P–H stretches of chlorophosphine with 4 quanta

In chlorophosphine (SMILES PCl), take 2 P–H bonds that share their P atom, and no other motion. With Δrᵢ a bond's extension and Morse parameters a = 1.64 Å⁻¹, let xᵢ = aᵢΔrᵢ ∈ ℝ, pᵢ = −i∂/∂xᵢ and yᵢ = 1 − exp(−xᵢ). Masses, angles and B3LYP/def2-TZVPP force constants, rounded, give in cm⁻¹

H = 46.5(p₁² + p₂²) − 0.11p₁p₂ + 30400(y₁² + y₂²) − 60y₁y₂.

With eigenvalues E₀ ≤ E₁ ≤ … counted by multiplicity, enclose the cluster E₁₀ to E₁₄, in which the bonds share 4 quanta. All claims are about this model, not about experiment.

Bounds, including derived ones and the highest Ritz value, are rounded outwards (lower ones down, upper ones up), and the fraction paid for each cross term is rounded up. Percentages come from the printed numbers.

Uncoupled, the Morse levels are 2377.898(v + ½) − 46.5(v + ½)². In products of those states the cluster's diagonal energies are 10936.0 for |40⟩, |04⟩; 11214.8 for |31⟩, |13⟩; 11307.7 for |22⟩. Moving one quantum gives elements such as ⟨40|H|31⟩ = −4.4 and ⟨31|H|22⟩ = −5.4; for harmonic bonds 1 and 2 with a single quantum it would be −0.055·25.57 − 30/25.57 = −2.6, where 25.57 is √(30400/46.5). The eigenvalues of this block are the usual local-mode estimate, and are not bounds.

To count levels, pay for each cross term out of its two squares (2|ab| ≤ a² + b²). That leaves 0.998 of the pᵢ² terms and 0.999 of the yᵢ² terms, so H is at least a sum of Morse oscillators with levels 2374.331(v + ½) − 46.407(v + ½)². It gives E₁₀ ≥ 10920.3, which is 15.7 too low. But it has just 15 states with at most 4 quanta, and the lowest of the others, |05⟩, proves E₁₅ ≥ 12830.5.

That is 1522 above the highest Ritz value in those 15 products, 11308.30, so Temple's inequality, with that Ritz vector's variance, gives E₁₄ ≥ 11308.28. For the other levels it would divide by spacings inside the cluster. Lehmann's method needs only the outer gap: if (H − λ)(H − 12830.5) is negative on a j-dimensional space, then E_(15−j) > λ. The table gives the distance between Lehmann's and Ritz's bounds before rounding (but with their floating-point margins), for three levels and for the widest in the cluster, which is also given relative to the cluster's spread of 372.

quanta in the basis | functions | E₀ | E₁₀ | E₁₄ | widest | widest/spread | time
≤ 4 | 15 | 7.2×10⁻⁸ | 0.0018 | 0.0062 | 0.0077 | 0.0021% | 20 ms
≤ 6 | 28 | 9.2×10⁻⁸ | 2.0×10⁻⁵ | 0.00010 | 0.00010 | 2.7×10⁻⁵% | 30 ms
≤ 8 | 45 | 1.2×10⁻⁷ | 6.5×10⁻⁷ | 2.6×10⁻⁶ | 2.6×10⁻⁶ | 7.0×10⁻⁷% | 30 ms
≤ 10 | 66 | 1.5×10⁻⁷ | 5.6×10⁻⁸ | 1.3×10⁻⁷ | 1.5×10⁻⁷ | 4.0×10⁻⁸% | 50 ms

The best enclosures are 2354.62525 ≤ E₀ ≤ 2354.62526 and the following. The last column is the Ritz state's weight on products with all quanta in one bond, uncertified.

level | enclosure | block's eigenvalue | which is | weight
E₁₀ | [10935.9633, 10935.9634] | 10935.963935 | too high | 1.00
E₁₁ | [10935.9655, 10935.9656] | 10935.966196 | too high | 1.00
E₁₂ | [11213.9340, 11213.9341] | 11213.93530 | too high | 0.0003
E₁₃ | [11215.0968, 11215.0969] | 11215.10012 | too high | 0.0002
E₁₄ | [11308.2873, 11308.2874] | 11308.28999 | too high | 2×10⁻⁸

The same calculation encloses the lower clusters. The lowest 2 levels of a cluster span [4.8565, 4.8566] with 1 quantum, [0.42618, 0.42620] with 2, [0.028700, 0.028720] with 3 and [0.00210, 0.00230] with 4. So for these P–H bonds the span provably shrinks from 1 to 4 quanta.

Gaps and ratios use the printed bounds unless stated. Intermediate decimals and uncertified values are each rounded from full precision.